Closed-walk bounds for the Kitaev model on a three-coordinated tetragonal net, K = (2, 1)

Spins 1/2, with their three Pauli matrices Γ, sit on an infinite three-coordinated tetragonal net. Its 3D cell has eight sites (A1 to A8), and A5(0,−1,0) is A5 shifted by (0,−1,0) cells. Each cell's twelve bonds form two symmetry classes:
class 1, K₁ = 2: A1–A8, A2–A3, A4–A5, A6–A7 (making dimers)
class 2, K₂ = 1: A1–A2, A1–A6, A2–A4, A3–A5(0,−1,0), A3–A8(−1,0,0), A4–A6(0,0,−1), A5–A7(−1,0,0), A7–A8(0,1,1) (making chains)
A site uses a different Γ for each of its bonds in H = Σ K ΓᵢΓⱼ. Bound the ground-state energy per site, e, without assuming a flux sector.

Bounds are rounded outwards (lower ones down, upper ones up). Gaps come from the printed bounds.

Kitaev's mapping turns H into free Majorana fermions with conserved bond signs uᵢⱼ = −uⱼᵢ = ±1. For the best signs, e = −⟨|ε|⟩/2, averaged over the eigenvalues ε of Mᵢⱼ = iKuᵢⱼ. Row sums show |ε| ≤ 4. The moments μₙ = ⟨εⁿ⟩ count closed walks, and odd loops cancel against their reverses. Let w₁, w₂, w₃ be the mean product of iu around these loops, from −1 (π flux) to 1:
w₁: A1–A6–A7–A5(1,0,0)–A4(1,0,0)–A2(1,0,0)–A3(1,0,0)–A8, two octagons a cell
w₂: A1–A2–A4–A6(0,0,−1)–A7(0,0,−1)–A8(0,1,0)–A3(1,1,0)–A5(1,0,0)–A7–A6, four decagons a cell
w₃: A1–A2–A4–A5–A3(0,1,0)–A2(0,1,0)–A1(0,1,0)–A8(0,1,0)–A3(1,1,0)–A5(1,0,0)–A7–A6, eight dodecagons a cell
With ΣK² = 6 at A1,
  μ₂ = 6
  μ₄ = 54
  μ₆ = 564
  μ₈ = 6342 + 64w₁
  μ₁₀ = 74556 + 2240w₁ + 40w₂
  μ₁₂ = 903132 + 52032w₁ + 2112w₂ + 384w₃

Cauchy–Schwarz gives e ≥ −√μ₂/2 ≥ −1.2248. An even polynomial that touches t = |ε| from above at 3/2 and 7/2 uses more:
  53361 + 36892t² − 2192t⁴ + 64t⁶ − 84000t = (2t − 3)²(2t − 7)²(121 + 40t + 4t²) ≥ 0.
Averaging gives 84000⟨|ε|⟩ ≤ 192441 for any flux. So e ≥ −64147/56000 > −1.1455.

For a trial sector, take u = 1 along each bond as listed, but −1 on A6–A7, A1–A2 and A3–A5(0,−1,0), repeated in every cell. Then w₁ = −1, w₂ = 1 and w₃ = −1, and this sector has μ₄ = 54 and μ₆ = 564. Hölder's inequality gives e ≤ −√(μ₂³/μ₄)/2 ≤ −1.0000, and polynomials under |ε| of degree 8, 12, 16, 20 and 32 give −1.0954, −1.1213, −1.1289, −1.1317 and −1.1335. An uncertified band sum is −1.1337.

Any even polynomial above |ε| on [0, 4] bounds e from below once every loop is given its worst flux. A linear program picks one of each degree, and Sturm's theorem checks it. The last two columns describe the uncertified optimum, and like the gap they use the loop relations.
degree | loop types | e ≥ | with loop relations | relative gap to −1.1335 | touches at t | w₁, w₂, w₃
2 | 0 | −1.2248 | −1.2248 | 8.1% | 2.4 | –
4 | 0 | −1.1735 | −1.1735 | 3.5% | 2.0, 4.0 | –
6 | 0 | −1.1441 | −1.1441 | 0.94% | 1.5, 3.3 | –
8 | 1 | −1.1400 | −1.1400 | 0.57% | 1.4, 3.2, 4.0 | −1
10 | 2 | −1.1361 | −1.1361 | 0.23% | 1.3, 2.6, 3.5 | −1, 1
12 | 3 | −1.1354 | −1.1354 | 0.17% | 1.2, 2.4, 3.4, 4.0 | −1, 1, −1
14 | 7 | −1.1346 | −1.1345 | 0.088% | 1.1, 2.1, 3.0, 3.5 | −1, 1, −1
16 | 12 | −1.1344 | −1.1343 | 0.071% | 1.1, 1.9, 2.9, 3.5, 4.0 | −1, 1, −1
18 | 28 | −1.1343 | −1.1340 | 0.044% | 1.0, 1.7, 2.6, 3.3, 3.6 | −1, 1, −1
20 | 67 | −1.1343 | −1.1340 | 0.044% | 1.0, 1.7, 2.5, 3.2, 3.6, 4.0 | −1, 1, −1
The 1946 loop relations at degree 20 are among the linear inequalities that follow when two loops' signs fix that of a third.

The best lower bound is the table's entry for degree 18 with loop relations, from a separate polynomial that isn't printed. So −1.1340 ≤ e ≤ −1.1335. At degree 20 with the loop relations, w₁ ≥ −0.9 would force e ≥ −1.1334, so over 95% of those octagons have π flux.